Two bosons and an impurity in a one-dimensional trap

Two identical bosons A of mass 2 and an atom B of mass 1 move on a continuous line, each in a harmonic trap with ħ = ω = 1. Pairs repel by gδ(x − x′), with g(AA) = 5 and g(AB) = 2. E is the lowest level of even parity of the internal motion, without the centre of mass's ½.

Bounds are rounded outwards (lower ones down, upper ones up). Gaps come from the printed numbers.

In mass-scaled coordinates this is a plane oscillator, where a pair of reduced mass μ makes a δ line of strength γ = g√μ: 5√1 = 5.0000 for AA and 2√(2/3) = 1.6330 for AB. Each ordering fills a wedge of angle φ, with cos²φ = 1 × (2/3)/2² = 1/6 (65.905°) for AAB and cos²φ = (2/3) × (2/3)/1² = 4/9 (48.190°) for ABA. Free levels are 1, 3, 3, 5, 5, 5, 7, 7, …, and hard cores on all three pairs give 1 + 180°/65.905° in AAB, so 1 ≤ E ≤ 3.732.

In the free state with (0, 0) quanta along and across AA, √π V = 5.0000 + 2 × 1.6330 ≈ 8.266, so first order estimates 1 + 8.266/√π = 5.664, beyond even the hard-core value.

Weinstein weakens each line by letting it act on only n Hermite modes. With G their free resolvent, each negative eigenvalue of 1/γ + G(ε) is a level lifted above ε. Take ε = 2.28 and the mode exp(−x²/2), which leaves 1.78 for the motion across. On one line G = Γ(−0.64)/2Γ(−0.14) = 0.24517. Between lines √π G = Σⱼ C(2j, j) 4⁻ʲ cos²ʲφ/(2j + 1 − ε):
AA and AB: −1/1.28 + (1/12)/0.72 + (1/96)/2.72 + (5/3456)/4.72 + 0.000211/6.72 + …, so the whole series gives G = −0.37312
AB and the other AB: −1/1.28 + (2/9)/0.72 + (2/27)/2.72 + (20/729)/4.72 + (70/6561)/6.72 + …, so G = −0.24668.
On AA and the normalized sum of the AB modes (whose coupling to AA gains √2), 1/γ + G = [[0.20000 + 0.24517, −0.52767], [−0.52767, 0.61237 + 0.24517 − 0.24668]], with eigenvalues −0.0061 and 1.06. Of one free level under 2.28, none can stay, so E ≥ 2.28. At 2.33, [[0.493, −0.497], [−0.497, 0.689]] lifts zero of one, too few.

Rayleigh–Ritz with polynomials in each wedge's polar coordinates gives upper bounds. Gaps are relative to the shift from 1, about 1.78.
n | trial functions | lower | upper | gap | time
1 | 6 | 2.28 | 2.91 | 35% | 70 ms
2 | 15 | 2.738 | 2.782 | 2.5% | 80 ms
4 | 45 | 2.7746 | 2.7809 | 0.35% | 0.097 s
8 | 91 | 2.7794 | 2.7809 | 0.084% | 0.15 s
16 | 191 | 2.78047 | 2.78089 | 0.024% | 0.24 s
32 | 305 | 2.78076 | 2.78089 | 0.0073% | 0.58 s
So 2.78076 ≤ E ≤ 2.78089. Eight modes give 1.916 without AA (whose trial ⟨V⟩ is 0.185) and 1.796 without AB (whose trial ⟨V⟩ is 0.528).

The same methods enclose the other low levels of this symmetry.
level | free | bounds (lower at n = 8) | all cores hard
second | 3 | [3.971081, 3.971110] | 1 + 180°/48.190° ≈ 4.735 in ABA
third | 3 | [4.6357, 4.6405] | 3 + 180°/65.905° ≈ 5.731 in AAB
fourth | 5 | [5.793995, 5.794002] | 1 + 360°/65.905° ≈ 6.462 in AAB
fifth | 5 | [5.959933, 5.960001] | 3 + 180°/48.190° ≈ 6.735 in ABA
sixth | 5 | [6.522, 6.533] | 5 + 180°/65.905° ≈ 7.731 in AAB

Scaling all couplings:
g(AA), g(AB) | lower at n = 16 | upper
0.5, 0.2 | 1.401110 | 1.401134
2.5, 1 | 2.27735 | 2.27772
10, 4 | 3.21767 | 3.21790
50, 20 | 3.640343 | 3.640366